How a Zeeman field on C5 polarizes the rest of 3,4-dimethylenethiophene

3,4-Dimethylenethiophene, C₆H₆S, is the planar ring S–CH–C(CH₂)–C(CH₂)–CH, numbered 1 to 5 in that order, with C6 on C3 and C7 on C4. The ring atoms lie on a circle in the yz plane, with z pointing from its centre to S1 and numbers increasing from +z towards +y, and outside bonds are radial (120° angles within substituents). Its bonds, and their symmetric copies, are S1–C2 = 1.67, C2–C3 = 1.45, C3–C4 = 1.51, C3–C6 = 1.36 and C–H = 1.09 Å. Ĥ is the Coulomb Hamiltonian of 8 π electrons (50 more are frozen) in 7 orbitals: π₁² π₂² π₃² π₄² of Hartree–Fock (RHF) in cc-pVDZ, and the 3 virtual π combinations closest to the STO-3G space. Its rounded integrals define a finite-basis problem, not the continuum one. Energies are in Eh, with totals counted from E(RHF) = −628.102 Eh. The Fock levels are π₁ −0.535 (33% on S1), π₂ −0.398 (34% on S1), π₃ −0.378 (19% each on C2 and C5), π₄ −0.224 (26% each on C2 and C5), π₅ 0.105 (26% on S1), π₆ 0.278 (17% each on C3 and C4) and π₇ 0.411 (32% each on C3 and C4). Percentages are uncertified weights of orbitals on atoms and, below, of vectors in excitations i → a of the RHF determinant (only the largest are listed).

ψ is the lowest of 254 ¹A₁ states (in C₂v), with energy E₀. Let O_b be the π spin S_z on atom b, in Löwdin-orthogonalized projections of the valence STO-3G functions. Adding −εO_a to Ĥ, where a is C5, changes ⟨O_b⟩ by εR_b to first order. Bound R_b, first when b is C2. Bounds are rounded outwards. Widths are taken from the printed bounds; other table entries, intermediate steps and diagnostics use unrounded values.

As an exception, the self-response's ratio to the uncoupled one comes from the printed numbers. Its range is rounded outwards.

R_b = 2⟨f|K⁻¹|g⟩, where K = Ĥ − E₀, and f and g are O_aψ and O_bψ, both triplets. An untimed diagonalization, then verified, supplies ψ and the gap in K ⪰ Δ for each symmetry in which f has a part:
symmetry | states | lowest state | Δ | f consists of | ‖f‖ | ‖g‖ | ⟨f, g⟩
³A₁ | 288 | 48% π₂ → π₅ | 0.219 | 33% π₁ → π₅ and 26% π₁ → π₆ | 0.2028 | 0.2028 | 0.0411
³B₂ | 300 | 85% π₄ → π₅ | 0.070 | 33% π₄ → π₅ and 19% π₄ → π₆ | 0.3386 | 0.3386 | −0.1147

For any x and y, with residuals r = f − Kx and s = g − Ky, J = ⟨f, y⟩ + ⟨x, s⟩ is off by ⟨r|K⁻¹|s⟩. As ‖2K⁻¹ − 1/Δ‖ ≤ 1/Δ, R_b lies in 2J + (⟨r, s⟩ ± ‖r‖‖s‖)/Δ, summed over symmetries (Barnsley–Robinson). With x = y = 0 this is (0.04113 ± 0.2028×0.2028)/0.219 + (−0.1147 ± 0.3386×0.3386)/0.070 ≈ [−3.28, 0.38]. Taking x = f/ω, with f's mean excitation energy ω = 0.360 and 0.149, and y likewise, gives −1.3085 + (0.003534 ± 0.05945×0.05945)/0.219 + (−0.07075 ± 0.2660×0.2660)/0.070 ≈ [−3.33, −1.27]. Later rows make J stationary in larger spaces: the span of O_cψ over all atoms c, or excitations of the determinant. Widths are relative to the uncertified R_b = −1.97.
x and y | dimension | ms | 2J | centre shift | ± | R_b | relative width | R_a
x = y = 0 | 0 | 2 | 0 | −1.45 | 1.826 | [−3.28, 0.38] | 186% | [0.00, 3.66]
x ∝ f, y ∝ g | 2 | 2 | −1.308 | −0.995 | 1.027 | [−3.33, −1.27] | 105% | [1.76, 3.82]
span of all O_cψ | 6 | 3 | −1.568 | −0.985 | 1.008 | [−3.57, −1.54] | 103% | [2.03, 4.06]
singles | 12 | 4 | −1.017 | −3.428 | 3.655 | [−8.11, −0.79] | 372% | [1.35, 8.67]
up to doubles | 96 | 3 | −1.139 | −3.549 | 3.757 | [−8.45, −0.93] | 382% | [1.52, 9.05]
up to triples | 312 | 4 | −1.907 | −0.654 | 0.678 | [−3.24, −1.88] | 69% | [2.38, 3.75]
up to quadruples | 510 | 7 | −1.94 | −0.371 | 0.38 | [−2.70, −1.93] | 39% | [2.42, 3.19]
up to quintuples | 582 | 7 | −1.9694 | −0.0067 | 0.0068 | [−1.983, −1.969] | 0.71% | [2.459, 2.473]

The 6 vectors made from the correlated ψ give an interval 3.7 times narrower than the 96 excitations of the determinant.

For all atoms, beside the uncertified sum over uncoupled RHF orbitals:
b | bonds from C5 | ⟨f, g⟩ | uncoupled | x ∝ f, y ∝ g | span of all O_cψ | up to quintuples | first of all the trial spaces to fix the sign
C5 | 0 | 0.1558 | 0.448 | [1.76, 3.82] | [2.03, 4.06] | [2.459, 2.473] | x ∝ f, y ∝ g
S1 | 1 | −0.0499 | −0.148 | [−0.346, −0.302] | [−0.341, −0.306] | [−0.322966, −0.322927] | x ∝ f, y ∝ g
C4 | 1 | −0.0367 | −0.045 | [−1.13, 0.08] | [−0.91, −0.31] | [−0.5301, −0.5269] | span of all O_cψ
C2 | 2 | −0.0735 | −0.227 | [−3.33, −1.27] | [−3.57, −1.54] | [−1.983, −1.969] | x ∝ f, y ∝ g
C3 | 2 | 0.0094 | −0.001 | [−0.20, 1.00] | [0.19, 0.79] | [0.4097, 0.4128] | span of all O_cψ
C7 | 2 | 0.0149 | 0.023 | [0.06, 1.77] | [0.51, 1.95] | [0.9509, 0.9574] | x ∝ f, y ∝ g
C6 | 3 | −0.0200 | −0.049 | [−1.81, −0.11] | [−2.00, −0.56] | [−1.0071, −1.0006] | x ∝ f, y ∝ g

Alternation of the sign with the number of bonds provably fails at C2. By the best bounds on R_a, the self-response is 5.48 to 5.53 times the uncoupled one.